Closing an energy window from both sides: two O–O σ bonds and two lone pairs of trioxidane with its O1–O2 and O2–O3 bonds stretched to 2.50 Å

Trioxidane (H₂O₃, SMILES OOO, with its heavy atoms numbered from the left), with its O1–O2 and O2–O3 bonds stretched from 1.39 to 2.50 Å. We keep 8 electrons in 6 atom-centred combinations of RHF/6-31G orbitals, and freeze the other 18. They are 1 = p(O1→O2), 2 = p(O2→O1), 3 = p(O2→O3), 4 = p(O3→O2), 5 = p(O1), 6 = p(O3).

H = Σ h_pq E_pq + ½ Σ (pq|rs)(E_pq E_rs − δ_qr E_ps), where E_pq = a_p†a_q + b_p†b_q, and a and b annihilate up and down electrons. Our bounds are for this finite model, defined by these rounded integrals, with h_pq = h_qp, (pq|rs) = (qp|rs) = (rs|pq) and all others zero. All energies are in millihartree.
h11 = −2830, h22 = −2641, h33 = −2641, h44 = −2830, h55 = −2809, h66 = −2809, h12 = 5, h14 = 5, h15 = 4, h23 = −1, h25 = 1, h34 = 5, h36 = −1, h46 = −4
(11|11) = 770, (11|22) = 242, (11|33) = 220, (11|44) = 135, (11|55) = 704, (11|66) = 131, (22|22) = 774, (22|33) = 695, (22|44) = 220, (22|55) = 221, (22|66) = 204, (33|33) = 774, (33|44) = 242, (33|55) = 204, (33|66) = 221, (44|44) = 770, (44|55) = 131, (44|66) = 704, (55|55) = 796, (55|66) = 129, (66|66) = 796
(12|12) = 4, (15|15) = 39, (23|23) = 39, (34|34) = 4, (46|46) = 39
(11|12) = −14, (11|14) = −2, (11|23) = −1, (11|24) = 2, (11|35) = 2, (11|36) = 1, (11|46) = 2, (22|12) = −13, (22|13) = 1, (22|14) = 1, (22|23) = 1, (22|24) = 1, (22|26) = −2, (22|34) = −13, (22|35) = 1, (22|46) = −1, (33|12) = −13, (33|13) = 1, (33|14) = 1, (33|15) = 1, (33|23) = 1, (33|24) = 1, (33|26) = −1, (33|34) = −13, (33|35) = 2, (44|13) = 2, (44|14) = −2, (44|15) = −2, (44|23) = −1, (44|25) = −1, (44|26) = −2, (44|34) = −14, (55|12) = −14, (55|14) = −2, (55|23) = −1, (55|24) = 1, (55|35) = 3, (55|36) = 1, (55|46) = 2, (66|13) = 1, (66|14) = −2, (66|15) = −2, (66|23) = −1, (66|25) = −1, (66|26) = −3, (66|34) = −14
(12|34) = 1, (13|23) = −1, (15|23) = −1, (15|25) = −1, (23|24) = −1, (23|46) = 1, (36|46) = −1

We want a narrow window on the energy E of the lowest singlet. Is the lower bound or the trial state more at fault? The variational 2-RDM (two-electron reduced density matrix) lower bound, or bootstrap, is a semidefinite program. Its unknowns are the one- and two-body moments (expectation values), and it minimizes ⟨H⟩ under conditions that the true state meets. The moments that it finds, the minimizer, need not be those of any state. They can be taken real, and averaged over spin rotations. We start with the sum rules ⟨N⟩ = 8, ⟨E_pq N⟩ = 8⟨E_pq⟩ and ⟨S²⟩ = 0, and with ⟨O†O⟩ ≥ 0 for every O that removes two electrons (the P condition), adds two (Q) or moves one (G). At each step we try further conditions, going on to larger ones, up to a limit, if none gains much. We shortlist them by their results, and from that list keep the cheapest that gains at least nine tenths as much as the best. We then try some larger trial states, and take the smallest that would gain more than that condition did. As if full CI were out of reach, we allow at most 89 coefficients.

For orbital 1, say, α1 = a1†a1, β1 = b1†b1, α1′ = 1 − α1, n1 = E11, m1 = 2 − n1, q1 = n1 − 1, S1 is its spin, and s1 projects on single occupation. A configuration lists the number of electrons in each orbital. The upper bound comes from a cheap configuration-interaction (CI) trial state, here CI with a fixed number of electrons in each group of orbitals (3 in {1,5}, 2 in {2,3}, 3 in {4,6}), at −13403.331. Its main configurations, with their weights rounded down, are 211211 94.7%, 111221 2.6%, 211112 2.6%, 111122 0.05%. We pair the orbitals whose charges are most anticorrelated in the minimizer, and later add configurations in order of their gains in perturbation theory. Numbers are computed in floating point unless they are called proved. Proved bounds are rounded outwards. Unproved energies and gains can be off by 1 in their last digit, as we round them so that they add up. Working uses the printed numbers, an expectation value given without working uses the unrounded moments, and a 0 may be a small number rounded.

Step 1. P, Q and G give −13424.054, which leaves a gap of 20.723. We show a few of the moments, rounded, in units of 10⁻⁴. We mostly pick ones that differ a lot from the trial state's, or that a test below depends on.
moment | meaning | trial state | minimizer
q2 | excess electrons in p(O2→O1) | 0 | 406
q2q3 | excess electrons in p(O2→O1) times excess electrons in p(O2→O3) | 0 | −302
S1·S2 | spin correlation of p(O1→O2) and p(O2→O1) | −123 | −4045
S3·S4 | spin correlation of p(O2→O3) and p(O3→O2) | −123 | −4045
E21 | an electron from p(O1→O2) to p(O2→O1) | 0 | 2490
E43 | an electron from p(O2→O3) to p(O3→O2) | 0 | 2490
E42E13 | electrons from p(O2→O1) to p(O3→O2) and from p(O2→O3) to p(O1→O2) | 0 | 2790
Against the trial state, the minimizer changes the terms of H that move no electrons by +34.35. Among the others, it saves most on moving an electron from p(O1→O2) to p(O2→O1) (−25.03), then an electron from p(O2→O3) to p(O3→O2) (−25.03).

Erdahl's T1 condition is ⟨O†O + OO†⟩ ≥ 0 for any sum O of products of three annihilators. The three-body terms cancel. T2 is like T1, but for products of a creator followed by two annihilators. The negative eigenvalues of the whole T1 matrix, over spin orbitals, add up to −3337 in those units, with most weight on products of the orbitals 122 (15%), 334 (15%), 223 (13%) and 233 (13%). Those of T2 add up to −31932, led by 1†26 (3%), 4†35 (3%), 1†23 (3%) and 4†23 (3%).

To find the numbered tests, we scan thousands of simple inequalities at the minimizer, and pick a few that it breaks, favouring short ones with a large estimated gain.

(1) This tests the amplitude for moving two electrons from p(O2→O1) and p(O2→O3) to p(O1→O2) and p(O3→O2) with the T2 operators u = b4†a2b2, v = a3†a1a2 and w = b3†a1b2, writing (u,v) for ⟨u†v + vu†⟩.
(u,u) = ⟨α2β2β4′ + α2′β2′β4⟩ = ⟨β4 + α2β2 − α2β4 − β2β4⟩ = 6585 + 474 − 4223 − 2896 = −60, which is already impossible
(v,v) = ⟨α1α2α3′ + α1′α2′α3⟩ = ⟨α3 + α1α2 − α1α3 − α2α3⟩ = 5203 + 1900 − 2896 − 3337 = 870
(w,w) = ⟨α1β2β3′ + α1′β2′β3⟩ = ⟨β3 + α1β2 − α1β3 − β2β3⟩ = 5203 + 4597 − 4223 − 3337 = 2240
(u,v) = ⟨−a1†b4†b2a3⟩ = −518
(u,w) = ⟨−a1†b4†b3a2⟩ = 359
(v,w) = ⟨a2†b3†b2a3⟩ = −1420
For O = 3u + 2v + w, (O,O) = 9(−60) + 4(870) + 2240 + 12(−518) + 6(359) + 4(−1420) = −4562, which is impossible. The trial state gives 1692.

(2) X = q2 + q3, the electrons in p(O2→O1) and p(O2→O3) less 2, takes integer values, so X² ≥ X.
⟨X⟩ = ⟨q2 + q3⟩ = 406 + 406 = 812
⟨X²⟩ = ⟨2 − s2 − s3 + 2 q2q3⟩ = 20000 − 9458 − 9458 + 2(−302) = 480
⟨½X(X − 1)⟩ = ½(480) − ½(812) = −166, which is impossible. The trial state gives 0.

T2′ extends T2 by letting each of its two squares add its own single annihilators, on any of the same orbitals, to O. Braces limit O to some orbitals. Three sets in braces give the orbitals for each of O's three factors. We can ask that a few orbitals have a positive reduced density matrix, with only the electron numbers and spins that the other orbitals can complete. Its higher moments are new unknowns, shared with any other condition on those orbitals.
A condition's cost is its number of Lagrange multipliers: one for an equation or inequality, and r(r + 1)/2 for each spin block with r rows, which makes 2034 for P, Q and G. Its least eigenvalue is that of its matrix at the current minimizer, in the moments' units, with a row for each distinct product of operators. Its gain is the rise in the bound when we add it and solve again. A density matrix has a row for each allowed state. Higher moments are chosen to make the least eigenvalue as large as possible, even where kept conditions share them.
To search for good orbitals for a type of condition, we estimate the gains of many choices, solve with up to three of the most promising, and list the best. Other candidates may just take the orbitals of a numbered test. In all we solve with 14 conditions, and list 7.
condition | cost | least eigenvalue | gain
(1) with any coefficients | 6 | −346 | 0.567
(2) for every choice of orbitals | 15 | – | 0.989
density matrix of {2,3} | 15 | −21 | 0.635
T1 on {2,3,4} | 37 | −274 | 0.294
T2 on {3,6} | 39 | −119 | 0.067
T2′ on {1,4,6}†{3}{3} | 66 | −149 | 0.138
T1 on {1,3}{2,4}{1,2,3,4} | 146 | −352 | 0.870
We keep (2) for every choice of orbitals, and the gap falls to 19.734.

We can also lower the upper bound. The trial state has 16 coefficients, one for each spin-adapted configuration, and we try some with more.
trial state | coefficients | fall in energy
the same CI with 212111, 121211, 021221 and 212012 added | 22 | 9.051
the same CI with 212111, 121211, 021221, 212012, 112121, 121112, 221210 and 212201 added | 28 | 9.467
CI with at most two singly occupied orbitals | 75 | −74.643
CISD (up to two electrons moved from 211211) | 84 | 11.806
We move to the same CI with 212111, 121211, 021221 and 212012 added, at −13412.382, and the gap falls to 10.683.

Step 2.
moment | meaning | trial state | minimizer
q4m5 | excess electrons in p(O3→O2) times holes in p(O1) | 9686 | 125
S1·S2 | spin correlation of p(O1→O2) and p(O2→O1) | −53 | −4677
S3·S4 | spin correlation of p(O2→O3) and p(O3→O2) | −53 | −4677
E21 | an electron from p(O1→O2) to p(O2→O1) | 940 | 2725
E42E13 | electrons from p(O2→O1) to p(O3→O2) and from p(O2→O3) to p(O1→O2) | 0 | 1584

The negative eigenvalues of T1 add up to −3068, led by 123 (13%), 234 (13%), 122 (8%) and 334 (8%). Those of T2 add up to −27446, led by 5†34 (4%), 6†12 (4%), 1†12 (3%) and 4†34 (3%).

(3) X = α3 + α4 + β5′ − 1 takes integer values, so X(X − 1) ≥ 0.
⟨½X(X − 1)⟩ = ⟨1 − α3 − α4 − β5′ + α3α4 + α3β5′ + α4β5′⟩ = 10000 − 5124 − 6403 − 1528 + 1662 + 292 + 964 = −137, which is impossible. The trial state gives 771. Mixing in 137/908 ≈ 15% of the trial state would repair it, so alone it can close at most that much of the gap.

(4) This tests the amplitude for moving two electrons from p(O2→O1) and p(O2→O3) to p(O1→O2) and p(O3→O2) with the T2 operators u = a3†a1a2, v = b4†a2b2 and w = b3†a1b2.
(u,u) = ⟨α1α2α3′ + α1′α2′α3⟩ = ⟨α3 + α1α2 − α1α3 − α2α3⟩ = 5124 + 1662 − 2664 − 3304 = 818
(v,v) = ⟨α2β2β4′ + α2′β2′β4⟩ = ⟨β4 + α2β2 − α2β4 − β2β4⟩ = 6403 + 342 − 3913 − 2664 = 168
(w,w) = ⟨α1β2β3′ + α1′β2′β3⟩ = ⟨β3 + α1β2 − α1β3 − β2β3⟩ = 5124 + 4780 − 3913 − 3304 = 2687
(u,v) = ⟨−a1†b4†b2a3⟩ = −333
(u,w) = ⟨a2†b3†b2a3⟩ = −1451
(v,w) = ⟨−a1†b4†b3a2⟩ = 127
For O = 2u + 2v + w, (O,O) = 4(818) + 4(168) + 2687 + 8(−333) + 4(−1451) + 4(127) = −1329, which is impossible. The trial state gives 1744. So alone it can close at most 1329/3073 ≈ 43% of the gap.

We solve with 16 conditions, and list 9.
condition | cost | least eigenvalue | gain
(3) alone | 1 | – | 0.100
(4) alone | 1 | – | 0.222
T2 on {3,4}†{2}{1,2} | 24 | −241 | 0.402
T1 on {2,3,4} | 37 | −197 | 0.181
density matrix of {3,4,5} | 91 | −15 | 0.276
density matrix of {1,2,3} | 91 | −39 | 1.219
T1 on {1,3}{2,4}{1,2,3,4} | 146 | −274 | 0.650
T2′ on {2,3,4}†{2}{1,2,3} | 297 | −352 | 0.745
T1 on {2,3}{1,3,4}{2,3,4,6} | 423 | −339 | 1.097
We keep the density matrix of {1,2,3}, and the gap falls to 9.464.

trial state | coefficients | fall in energy
the same CI with 210221, 201212, 221210 and 212201 added | 26 | 0.537
the same CI with 210221, 201212, 221210, 212201, 122111, 221111, 112211, 112121 and 121112 added | 36 | 0.868
CISD (up to two electrons moved from 211211) | 84 | 2.755
We move to CISD (up to two electrons moved from 211211), at −13415.137, and the gap falls to 6.709.

Step 3.
moment | meaning | trial state | minimizer
S3·S4 | spin correlation of p(O2→O3) and p(O3→O2) | −2357 | −4564
S3·S6 | spin correlation of p(O2→O3) and p(O3) | −2826 | −1001
E21 | an electron from p(O1→O2) to p(O2→O1) | 1686 | 2286
E43 | an electron from p(O2→O3) to p(O3→O2) | 1686 | 2783
E12E35 | electrons from p(O2→O1) to p(O1→O2) and from p(O1) to p(O2→O3) | −57 | −2192
Against the trial state, the minimizer changes the terms of H that move no electrons by +15.15. Among the others, it saves most on moving an electron from p(O2→O3) to p(O3→O2) (−11.48), then an electron from p(O1→O2) to p(O2→O1) (−6.75).

The negative eigenvalues of T1 add up to −2937, led by 234 (13%), 334 (12%), 225 (11%) and 223 (9%). Those of T2 add up to −25305, led by 5†34 (5%), 4†34 (4%), 1†26 (3%) and 6†12 (3%).

(5) This tests the amplitude for moving two electrons from p(O2→O1) and p(O1) to p(O1→O2) and p(O2→O3) with the T2 operators u = b5†a3a4, v = b1†a2a4 and w = b5†a1a4.
(u,u) = ⟨α3α4β5′ + α3′α4′β5⟩ = ⟨1 − α3 − α4 − β5′ + α3α4 + α3β5′ + α4β5′⟩ = −104, which is already impossible
(v,v) = ⟨β1′α2α4 + β1α2′α4′⟩ = ⟨β1 − β1α2 − β1α4 + α2α4⟩ = 783
(w,w) = ⟨α1α4β5′ + α1′α4′β5⟩ = ⟨1 − α1 − α4 − β5′ + α1α4 + α1β5′ + α4β5′⟩ = 2345
(u,v) = ⟨−a3†b1†b5a2⟩ = 218
(u,w) = ⟨−a3†a1 + a3†a1α4 + a3†a1β5′⟩ = −355
(v,w) = ⟨−a1†b1†b5a2⟩ = −95
For O = 8u − 2v + w, (O,O) = 64(−104) + 4(783) + 2345 − 32(218) + 16(−355) − 4(−95) = −13455, which is impossible. The trial state gives 10278. So alone it can close at most 13455/23733 ≈ 57% of the gap.

Doublet or quartet limits O to that spin.
We solve with 11 conditions, and list 7.
condition | cost | least eigenvalue | gain
(5) alone | 1 | – | 0.127
(5) with any coefficients | 6 | −197 | 0.130
T2 on {1,2} | 39 | 143 | 0.000
T1 on {2,3}{1,3,4}{2,3,4,6} | 423 | −332 | 1.076
density matrix of {2,3,4,6} | 507 | −26 | 2.965
doublet T1 on {3,5}{2,3,4}{1,2,3,5,6} | 741 | −286 | 0.986
T2′ on {1,2,3,4}†{2,3}{2,3,4} | 898 | −439 | 0.916
We keep the density matrix of {2,3,4,6}, and the gap falls to 3.744.

trial state | coefficients | fall in energy
the same CI with 022121, 122012, 112022 and 021122 added | 88 | 0.474
The condition gained more, so the trial state stays.

Step 4.
moment | meaning | trial state | minimizer
q3m5 | excess electrons in p(O2→O3) times holes in p(O1) | 26 | −23
S1·S2 | spin correlation of p(O1→O2) and p(O2→O1) | −2357 | −3872
S2·S5 | spin correlation of p(O2→O1) and p(O1) | −2826 | −1348
E21 | an electron from p(O1→O2) to p(O2→O1) | 1686 | 2368
E32E15 | electrons from p(O2→O1) to p(O2→O3) and from p(O1) to p(O1→O2) | 14 | 605

The negative eigenvalues of T1 add up to −2226, led by 225 (16%), 133 (13%), 334 (9%) and 122 (9%). Those of T2 add up to −21647, led by 5†34 (4%), 4†35 (3%), 1†22 (3%) and 1†26 (3%).

(6) This tests the amplitude for moving two electrons from p(O2→O1) and p(O1) to p(O1→O2) and p(O2→O3) with the T2 operators u = b5†a3b3, v = b1†a2b3 and w = b1†b2a3.
(u,u) = ⟨α3β3β5′ + α3′β3′β5⟩ = ⟨1 − α3 − β3 − β5′ + α3β3 + α3β5′ + β3β5′⟩ = 105
(v,v) = ⟨β1′α2β3 + β1α2′β3′⟩ = ⟨β1 − β1α2 − β1β3 + α2β3⟩ = 1292
(w,w) = ⟨β1′β2α3 + β1β2′α3′⟩ = ⟨β1 − β1β2 − β1α3 + β2α3⟩ = 2238
(u,v) = ⟨−a3†b1†b5a2⟩ = 176
(u,w) = ⟨−b1†b3†b5b2⟩ = 478
(v,w) = ⟨−a2†b3†b2a3⟩ = 1519
For O = 2u + v − w, (O,O) = 4(105) + 1292 + 2238 + 4(176) − 4(478) − 2(1519) = −296, which is impossible. The trial state gives 421. So alone it can close at most 296/717 ≈ 41% of the gap.

We solve with 14 conditions, and list 7.
condition | cost | least eigenvalue | gain
(6) alone | 1 | – | 0.015
T1 on {1,2,3,4} | 220 | −154 | 0.284
T1 on {2,3}{1,3,4}{2,3,4,6} | 423 | −151 | 0.280
T2 on {1,3,4} | 423 | −89 | 0.029
density matrix of {1,2,3,5} | 507 | −19 | 1.650
T1 on {1,2,3}{1,2,5}{2,3,4} | 520 | −305 | 0.659
T2′ on {1,2,4,5}†{2}{1,2,3,5} | 819 | −226 | 0.871
We keep the density matrix of {1,2,3,5}, and the gap falls to 2.094.

trial state | coefficients | fall in energy
the same CI with 022121, 122012, 112022 and 021122 added | 88 | 0.474
The condition gained more, so the trial state stays.

Step 5.
moment | meaning | trial state | minimizer
S1·S2 | spin correlation of p(O1→O2) and p(O2→O1) | −2357 | −3745
S1·S4 | spin correlation of p(O1→O2) and p(O3→O2) | −40 | 818
S3·S4 | spin correlation of p(O2→O3) and p(O3→O2) | −2357 | −3745
E21 | an electron from p(O1→O2) to p(O2→O1) | 1686 | 2175
E43 | an electron from p(O2→O3) to p(O3→O2) | 1686 | 2175
Against the trial state, the minimizer changes the terms of H that move no electrons by +9.30. Among the others, it saves most on moving an electron from p(O1→O2) to p(O2→O1) (−4.81), then an electron from p(O2→O3) to p(O3→O2) (−4.81).

The negative eigenvalues of T1 add up to −1074, led by 223 (10%), 233 (10%), 123 (8%) and 234 (8%). Those of T2 add up to −11601, led by 1†22 (3%), 4†33 (3%), 1†23 (3%) and 4†23 (3%).

We solve with 11 conditions, and list 5.
condition | cost | least eigenvalue | gain
T2 on {1,3,4} | 423 | −40 | 0.011
density matrix of {1,2,3,4} | 507 | −23 | 1.241
T2′ on {1,2,4,5}†{2}{1,2,3,5} | 819 | −112 | 0.245
doublet T1 on {1,3}{2,3,4,6}{1,2,3,4,5} | 1035 | −162 | 0.389
T2′ on {2,3,4}†{1,2,3}{2,3,4} | 1446 | −278 | 0.640
We keep the density matrix of {1,2,3,4}, and the gap falls to 0.853.

trial state | coefficients | fall in energy
the same CI with 022121, 122012, 112022 and 021122 added | 88 | 0.474
The condition gained more, so the trial state stays.

Step 6.
moment | meaning | trial state | minimizer
S1·S4 | spin correlation of p(O1→O2) and p(O3→O2) | −40 | 750
S2·S5 | spin correlation of p(O2→O1) and p(O1) | −2826 | −1621
S3·S6 | spin correlation of p(O2→O3) and p(O3) | −2826 | −1621
E21 | an electron from p(O1→O2) to p(O2→O1) | 1686 | 2101
E43 | an electron from p(O2→O3) to p(O3→O2) | 1686 | 2101

The negative eigenvalues of T1 add up to −113, led by 225 (16%), 336 (16%), 235 (10%) and 236 (10%). Those of T2 add up to −3289, led by 5†34 (5%), 6†12 (5%), 1†26 (3%) and 4†35 (3%).

We solve with 18 conditions, and list 9. From a long list like this one we also drop some at random, but never the best of all.
condition | cost | least eigenvalue | gain
T2 on {1,2,3} | 423 | 35 | 0.000
T1 on {1,2,3,4,5} | 875 | −2.8 | 0.000
T2′ on {2,3,4}†{1,2,3}{2,3,4} | 1446 | 7.5 | 0.000
doublet T1 | 2485 | −26 | 0.004
T2′ on {1,3,4,5} | 2928 | −13 | 0.003
quartet T2 | 4095 | −60 | 0.030
T2′ on {1,4,5,6}†{2,3}{1,2,3,4,5,6} | 4944 | −44 | 0.018
T2 on {1,2,4,5,6} | 9150 | −59 | 0.012
T2′ on {1,2,4,5,6} | 10455 | −75 | 0.020
The last addition has cut the gain of T2′ on {2,3,4}†{1,2,3}{2,3,4} from 0.640 to 0.000. We keep quartet T2, and the gap falls to 0.823.

trial state | coefficients | fall in energy
the same CI with 022121, 122012, 112022 and 021122 added | 88 | 0.474
We move to the same CI with 022121, 122012, 112022 and 021122 added, at −13415.611, and the gap falls to 0.349.

We stop here, as the conditions' gains have become small next to their total so far.

These six additions cost 5722. Leaving out each addition in turn would lose 0.000, 0.000, 1.061, 1.061, 0.893 and 0.030. So the density matrix of {1,2,3}, for one, could now be dropped. For comparison, with the last trial state, P, Q and G would leave 6.071 with all of T1 at a cost of 2695, or 2.026 with all of T2′ at a cost of 30201.

For the conditions that we kept, the Lagrange multipliers write H as a constant plus terms with nonnegative expectation values (a sum-of-squares certificate, too long to print). Rounding them and the trial state, checking in exact arithmetic and rounding the result outwards proves −13415.961 ≤ E ≤ −13415.610.
Evaluating the certificate in the trial state shows where the remaining gap is, rounded so as to add up: 0.021 in Q, 0.043 in G, 0.011 in the density matrix of {1,2,3}, 0.065 in the density matrix of {2,3,4,6}, 0.060 in the density matrix of {1,2,3,5}, 0.106 in the density matrix of {1,2,3,4} and 0.043 in quartet T2. The other conditions have under 0.001 each. Full CI, which is affordable here, gives −13415.880, so 0.269 of the gap is the trial state's own error.